¹⁶N in the p1/2–s1/2–d5/2 shell model with a contact force, spin 0

¹⁶N is modelled as one proton and three neutrons outside an inert ¹²C core, in the finite basis of the orbits 0p1/2, 1s1/2 and 0d5/2 at ε = 0, 3.1 and 3.9 MeV. They interact only through the contact force −C b³ δ(r₁ − r₂), for oscillator orbitals of length b, with C = 80 MeV for pairs of isospin 0 and 50 MeV for isospin 1. Bound E, the lowest of the 15 levels with spin I = 0 and either parity.

Bounds are rounded outwards (lower ones down, upper ones up). Gaps come from the printed numbers.

Diagonal elements of the interaction V, in MeV:
p1/2–p1/2, J = 0, 1: −1.32, −2.12
p1/2–s1/2, J = 0, 1: −2.33, −1.55 (T = 0) and 0, −0.49 (T = 1)
p1/2–d5/2, J = 2, 3: −2.96, −1.69 (T = 0) and 0, −0.79 (T = 1)
s1/2–s1/2, J = 0, 1: −2.03, −3.25
s1/2–d5/2, J = 2, 3: −0.63, −1.59 (T = 0) and −0.60, 0 (T = 1)
d5/2–d5/2, J = 0…5: −2.50, −2.17, −0.57, −1.22, −0.24, −1.90
Between J = 0 pairs in p1/2, s1/2, d5/2, V ≈ [−1.32, −0.73, −1.60; −0.73, −2.03, −0.86; −1.60, −0.86, −2.50].

Average over all determinants of protons (p1/2)¹, neutrons (p1/2)² (s1/2)¹. Pair counts times means of the unrounded V, isospin 0 then 1, are 1.5·(−2.116) + 1.5·(−1.323) for p1/2–p1/2 and 0.5·(−1.746) + 2.5·(−0.364) for p1/2–s1/2. With Σε = 3.1, this centroid, taken without regard to spin, is −3.84.

H is the sum over 6 pairs of V + (ε₁ + ε₂)/3, whose lowest eigenvalues, with their (J, T), are at least −2.945 (1⁺, 0), −2.783 (0⁺, 1), −1.664 (2⁻, 0) and −1.295 (0⁻, 0). So E ≥ 6·(−2.945) ≥ −17.67. By Yang's bound one pair state holds at most 4·18/(2·20) = 9/5 pairs, so filling the multiplets gives E ≥ (27/5)·(−2.945) + (3/5)·(−2.783) ≥ −17.58.

Minimizing ⟨H⟩ over two-body density matrices that obey necessary conditions gives a lower bound. Coupled to good angular momentum, the matrix has 30 entries, with ⟨I²⟩ = 0 and ⟨T²⟩ ≥ 2. D, Q and G require ⟨O†O⟩ ≥ 0 for O = aa, a†a† and a†a, and T1 and T2 require ⟨O†O + OO†⟩ ≥ 0 for a†a†a† and a†a†a, in blocks labelled by the rank, parity and isospin of O. Where a row's optimum clearly violates a block not yet imposed, one is named. The last row gives up isospin averaging, to fix exactly Z = 1 valence proton.
conditions | blocks, largest size | E ≥ | gap | violated eigenvalue | time
D | 16, 3 | −14.46 | 219% | G(1⁺, 0): −0.57 | 20 ms
DQ | 32, 3 | −14.46 | 219% | G(1⁺, 0): −0.57 | 30 ms
DG | 36, 3 | −8.84 | 88% | T2(1/2⁺, 1/2): −0.073 | 40 ms
DQG | 52, 3 | −8.84 | 88% | T2(1/2⁺, 1/2): −0.073 | 50 ms
+T1 | 75, 8 | −8.84 | 88% | T2(1/2⁺, 1/2): −0.073 | 90 ms
+T2 | 102, 24 | −8.28 | 75% | – | 0.2 s
+sharp Z | 110, 48 | −5.54 | 11% | – | 1 s
From above, diagonalization in the better parity sector (90 states, 20 ms) gives −5.07. So −5.54 ≤ E ≤ −5.07 MeV, with the lower bound from the +sharp Z row, whose own certificate isn't printed. Gaps to that upper bound are shares of 4.29 MeV, the depth of V's lowest eigenvalue.

In the trial state, the DQG certificate's squares make up its gap of 3.77 MeV (G 95%, D 5%). Of its 20 G blocks, these matter most. Listed, from unrounded values, are the lowest eigenvalue at the DQ optimum, the MeV lost if the block is dropped, its squares' value in the trial state, and the main transitions in its leading square (where that is well determined).
block | eigenvalue | loss | value | transitions
(1⁺, 0) | −0.57 | 2.1 | 2.81 | –
(3⁻, 0) | −0.14 | 0.88 | 0.20 | 91% d5/2→p1/2, 9% p1/2→d5/2
(1⁻, 0) | −0.39 | 0.64 | 0.08 | 88% s1/2→p1/2, 12% p1/2→s1/2
(2⁻, 0) | −0.05 | 0.62 | 0.14 | 98% d5/2→p1/2
(3⁺, 0) | −0.04 | 0.095 | 0.04 | 98% d5/2→d5/2
(2⁺, 0) | −0.10 | 0.034 | 0.24 | 75% d5/2→s1/2, 25% s1/2→d5/2
(0⁻, 0) | −0.08 | 0.033 | 0.04 | 100% s1/2→p1/2

The orbits' occupations (uncertified), and the number of pairs in the fullest J = 0 isotriplet:
optimum | p1/2 | s1/2 | d5/2 | pairs
DQ | 2.65 | 0.56 | 0.79 | 4.00
DQG | 2.74 | 0.61 | 0.64 | 2.10
+T1 | 2.74 | 0.61 | 0.64 | 2.10
+T2 | 2.92 | 0.55 | 0.53 | 2.12
diagonalization | 2.66 | 1.14 | 0.20 | 1.32

The lowest level of each of these spins, with the same H, has these two lower bounds and upper bound:
I | DQG | +T2, proton number fixed exactly | E ≤
0 | −8.84 | −5.54 | −5.07
1 | −8.62 | −5.68 | −4.59
2 | −8.10 | −5.25 | −4.54
3 | −7.06 | −4.37 | −4.11
4 | −5.27 | −2.78 | −0.27
5 | −2.97 | −0.51 | 0.45
6 | 0.04 | 2.30 | 5.34
These figures can't order I = 1 or 2 against I = 0. Above the I = 0 level, I = 3 lies at 0.70 to 1.43, I = 4 lies at 2.29 to 5.27 and I = 5 lies at 4.56 to 5.99 MeV, and I = 6 lies above it too.